The order of the low levels of BeHeH⁵⁺ (line with spacings R and 3R/2, R = 1 bohr)

Two electrons move in the continuum around fixed nuclei: Be, He and H lie on a line in that order, with spacings R and 3R/2, where R = 1. In atomic units Ĥ = h₁ + h₂ + 1/r₁₂, with h = −∇²/2 − 4/r_Be − 2/r_He − 1/r_H. Energies omit the nuclear repulsion, 8/1 + 2/1.5 + 4/2.5 ≈ 10.933. The point group is C∞v, of whose rotations about the z axis only multiples of 45° are used to sort the states. Levels are numbered 1¹Σ⁺, 2¹Σ⁺, … in each sector. How much of their order can be proved?

Bounds are rounded outwards (lower ones down, upper ones up). Gaps come from the printed numbers.

The states of h below −1.09 are counted by the eigenvalues above 1 of its Birman–Schwinger kernel. Expanding that in 1950 Sturmians, with a bound on the rest, shows that eigenvalue number 32 is at most 0.978, so there are only 31: 11×σ + 6×π + 3×δ + φ. Gaussian orbitals |i⟩ approximate those, and 3×σ + 2×π more allow for correlation. Bounds on their residuals prove h ≥ Σ eᵢ|i⟩⟨i| − 1.09(1 − P), where P projects on all 38. These are the main ones used below, with their radius about the centre of charge, their mean inverse distance from each kind of centre (which shows where they sit) and their e:

orbital | √⟨r²⟩ | ⟨1/r_Be⟩ | ⟨1/r_He⟩ | ⟨1/r_H⟩ | e
1σ | 0.741 | 3.94 | 1.07 | 0.41 | −10.465
2σ | 0.770 | 1.23 | 2.33 | 0.63 | −6.012
1π | 1.19 | 1.11 | 0.92 | 0.44 | −4.030
3σ | 1.66 | 1.01 | 0.69 | 0.46 | −3.518
4σ | 1.7 | 0.75 | 0.80 | 1.12 | −3.222
5σ | 1.9 | 0.73 | 0.89 | 0.44 | −2.624
2π | 1.8 | 0.69 | 0.73 | 0.55 | −2.570
1δ | 2.0 | 0.60 | 0.59 | 0.39 | −2.233
3π | 2.5 | 0.56 | 0.52 | 0.33 | −2.051

Without repulsion a configuration has its bare energy, the sum of its e. A state with an electron outside P is only known to lie above −10.465 − 1.09 = −11.555, a ceiling on every bound from these orbitals. Bazley's projection restores part of the repulsion: by Cauchy–Schwarz, 1/r₁₂ is at least the operator that is (Q r₁₂ Q)⁻¹ on a set Q of configurations and 0 elsewhere, so that replacement lowers every level. Here Q holds all 1444 products, and the true Ĥ in the same space gives upper bounds (42 s). Each gap is relative to the level's distance below the one-electron ion at −10.457.

level | leading configuration (uncertified) | its bare energy | lower | upper | gap
1¹Σ⁺ | (1σ)² 97% | −10.465 − 10.465 = −20.930 | −18.838 | −18.614 | 2.7%
1³Σ⁺ | 1σ 2σ 99% | −10.465 − 6.012 = −16.477 | −15.534 | −15.502 | 0.63%
2¹Σ⁺ | 1σ 2σ 96% | −10.465 − 6.012 = −16.477 | −15.336 | −15.242 | 2.0%
1³Π | 1σ 1π 97% | −10.465 − 4.030 = −14.495 | −13.574 | −13.543 | 1.0%
1¹Π | 1σ 1π 94% | −10.465 − 4.030 = −14.495 | −13.490 | −13.431 | 2.0%
2³Σ⁺ | 1σ 3σ 71% | −10.465 − 3.518 = −13.983 | −13.253 | −13.231 | 0.79%
3¹Σ⁺ | 1σ 3σ 59% | −10.465 − 3.518 = −13.983 | −13.206 | −13.170 | 1.3%
3³Σ⁺ | 1σ 4σ 72% | −10.465 − 3.222 = −13.687 | −13.073 | −13.049 | 0.93%
4¹Σ⁺ | 1σ 4σ 59% | −10.465 − 3.222 = −13.687 | −12.988 | −12.922 | 2.7%
4³Σ⁺ | 1σ 5σ 92% | −10.465 − 2.624 = −13.089 | −12.440 | −12.408 | 1.6%
2³Π | 1σ 2π 94% | −10.465 − 2.570 = −13.035 | −12.429 | −12.400 | 1.5%
5¹Σ⁺ | 1σ 5σ 89% | −10.465 − 2.624 = −13.089 | −12.425 | −12.382 | 2.2%
2¹Π | 1σ 2π 91% | −10.465 − 2.570 = −13.035 | −12.409 | −12.367 | 2.2%
1³Δ | 1σ 1δ 95% | −10.465 − 2.233 = −12.698 | −12.162 | −12.123 | 2.3%
1¹Δ | 1σ 1δ 95% | −10.465 − 2.233 = −12.698 | −12.161 | −12.119 | 2.5%
3³Π | 1σ 3π 93% | −10.465 − 2.051 = −12.516 | −12.025 | −12.000 | 1.6%
3¹Π | 1σ 3π 90% | −10.465 − 2.051 = −12.516 | −12.010 | −11.976 | 2.2%

The same calculation puts every other level at −11.910 or above, so exactly 5·1 + 4·2 + 4·3 + 4·6 = 49 states lie lower, counting each level's spin and spatial degeneracy. The proved order is 1¹Σ⁺ < 1³Σ⁺ < 2¹Σ⁺ < 1³Π < 1¹Π < 2³Σ⁺ < 3¹Σ⁺ < 3³Σ⁺ < 4¹Σ⁺ < {4³Σ⁺, 2³Π, 5¹Σ⁺, 2¹Π} < {1³Δ, 1¹Δ} < {3³Π, 3¹Π}, with overlapping enclosures in braces.

Separate Temple–Lehmann bounds with correlated Gaussians narrow 1¹Σ⁺ to [−18.6282784, −18.6282644], 1³Σ⁺ to [−15.5040767, −15.5039893], 2¹Σ⁺ to [−15.25001, −15.24971] and 1³Π to [−13.547217, −13.546683].

Where one configuration makes up at least half of both a triplet and a singlet of the same symmetry, the best of these enclosures test Hund's rule. The means are those of the pure configuration in each spin:

configuration | levels | ⟨r₁₂⟩ | ⟨1/r₁₂⟩ | singlet − triplet | lower level
1σ 2σ | 1³Σ⁺, 2¹Σ⁺ | 1.16, 1.06 | 0.984, 1.27 | [0.2539793, 0.2543667] | triplet
1σ 1π | 1³Π, 1¹Π | 1.20, 1.11 | 0.995, 1.17 | [0.056683, 0.116217] | triplet
1σ 3σ | 2³Σ⁺, 3¹Σ⁺ | 1.47, 1.43 | 0.835, 0.994 | [0.025, 0.083] | triplet
1σ 4σ | 3³Σ⁺, 4¹Σ⁺ | 2.01, 2.00 | 0.613, 0.711 | [0.061, 0.151] | triplet
1σ 5σ | 4³Σ⁺, 5¹Σ⁺ | 1.75, 1.74 | 0.703, 0.738 | [−0.017, 0.058] | undecided
1σ 2π | 2³Π, 2¹Π | 1.85, 1.84 | 0.659, 0.699 | [−0.009, 0.062] | undecided
1σ 1δ | 1³Δ, 1¹Δ | 1.94, 1.93 | 0.600, 0.606 | [−0.038, 0.043] | undecided
1σ 3π | 3³Π, 3¹Π | 2.34, 2.33 | 0.533, 0.568 | [−0.010, 0.049] | undecided